Rydberg blockade on a 29-site patch of the triangular lattice, at detuning Δ = −1

29 atoms sit on a triangular grid of spacing 1 (dots are empty):
   .   1   .   2   .
 .   3   4   5   6
   7   8   9  10  11
12  13  14  15  16
  17  18  19  20   .
21  22  23  24  25
   .  26  27  28  29
A radius of 1.9 blockades 116 pairs. No such pair may be doubly excited. In units of half the Rabi frequency, H = −Σ σˣᵢ − Δk on the allowed configurations, where k counts excited atoms and Δ = −1. Bound the lowest energy E₀.

Bounds, including those on Hψ/ψ, ⟨k⟩ and the cliques' levels, are rounded outwards (lower ones down, upper ones up). Widths come from the printed bounds.

Keeping the blockade only inside the cliques {1}, {2}, {3,7,13}, {4,5,8,9}, {6,10,11,16}, {12,17,18,21}, {14,15,19,20}, {22,23,26,27}, {24,25,28,29} enlarges the space, which can only lower the energy. Each clique is then a superatom whose drive grows as √size, with lowest level −(−1 + √(1 + 4×4))/2 > −1.562, −(−1 + √(1 + 4×3))/2 > −1.303 and −(−1 + √(1 + 4×1))/2 > −0.619, so E₀ ≥ −6×1.562 − 1.303 − 2×0.619 = −11.913.

Off-diagonal elements are ≤ 0, so E₀ ≥ min Hψ/ψ for any ψ > 0 (Barta). The N(k) configurations with k excitations leave at most F(k) atoms free to be excited. Take ψ = 0.42ᵏ. Then Hψ/ψ (last column) is lowest for an excited set that leaves the most free:
k | N | such a set | its free atoms | F | −k/0.42 + k − 0.42F ≥
0 | 1 | {} | {1…29} | 29 | −12.18
1 | 29 | {29} | {1…23,26,27} | 25 | −11.89
2 | 290 | {1,2} | {7,9,11…29} | 21 | −11.59
3 | 1271 | {1,2,11} | {7,9,12,13,14,17…29} | 18 | −11.71
4 | 2588 | {1,2,9,11} | {7,12,17,18,20…29} | 14 | −11.41
5 | 2476 | {1,2,7,9,11} | {18,20…29} | 11 | −11.53
6 | 1134 | {1,2,9,11,20,29} | {7,12,17,18,21,22,26,27} | 8 | −11.65
7 | 240 | {1,2,7,9,11,20,29} | {18,21,22,26,27} | 5 | −11.77
8 | 27 | {1,2,7,9,11,20,27,29} | {18,21} | 2 | −11.89
9 | 2 | {1,2,7,9,11,18,20,27,29} | {} | 0 | −12.43
So this ψ gives E₀ ≥ −12.43. From above, ψ = 0.35ᵏ weights the rows by N×0.1225ᵏ, mostly k = 0 (8.4%), k = 1 (29.9%), k = 2 (36.6%), k = 3 (19.6%) and k = 4 (4.9%). The unrounded weights give ⟨k⟩ ≥ 1.846, so E₀ ≤ −(−1 + 2/0.35)⟨k⟩ ≤ −8.70.

Now let ψ be any function of k. Barta gives E₀ ≥ −11.63 if every ratio r(k) = ψ(k+1)/ψ(k) has F(k)r(k) ≤ 11.63 + k − k/r(k−1). Rounding each down:
  r(0) = 11.63/29 → 0.401
  r(1) = (11.63 + 1 − 1/0.401)/25 → 0.4054
  r(2) = (11.63 + 2 − 2/0.4054)/21 → 0.4141
  r(3) = (11.63 + 3 − 3/0.4141)/18 → 0.4102
  r(4) = (11.63 + 4 − 4/0.4102)/14 → 0.4199
  r(5) = (11.63 + 5 − 5/0.4199)/11 → 0.4293
  r(6) = (11.63 + 6 − 6/0.4293)/8 → 0.4567
  r(7) = (11.63 + 7 − 7/0.4567)/5 → 0.6605
  r(8) = (11.63 + 8 − 8/0.6605)/2 → 3.7589
and finally 11.63 + 9 − 9/3.7589 ≈ 18 ≥ 0. This is a tridiagonal eigenproblem with squared off-diagonals (k+1)F(k) = 29, 50, 63, 72, 70, 66, 56, 40, 18. Rayleigh's upper bound replaces F(k) by its mean (k+1)N(k+1)/N(k), giving 29, 2²×290/29 ≈ 40.0, 3²×1271/290 ≈ 39.4, 4²×2588/1271 ≈ 32.6, 5²×2476/2588 ≈ 23.9, 6²×1134/2476 ≈ 16.5, 7²×240/1134 ≈ 10.4, 8²×27/240 ≈ 7.20, 9²×2/27 ≈ 6.00.

Barta's and Rayleigh's bounds, each optimized separately, with parameters counted after symmetry and widths relative to the 8.9294 that driving provably gains:
  ψ(k), from the two tridiagonal eigenvalues (9 parameters): [−11.6204, −8.7416], 32%
  a factor per excited atom (29 parameters, 0.1 s): [−11.3893, −8.9000], 28%
  × a function of k (37 parameters, 0.3 s): [−10.0517, −8.9078], 13%
  × a factor per free atom (65 parameters, 2 s): [−9.1193, −8.9282], 2.1%
  eigenvector (all 8058 configurations): [−8.9295, −8.9294]

Eigenvectors also give E₀ ≥ −8.48 at Δ = −1.25 and −9.421 at −0.75. By concavity in Δ, the ground state's ⟨k⟩ lies between 4(8.9294 − 8.48) = 1.7976 and 4(9.421 − 8.9294) = 1.9664.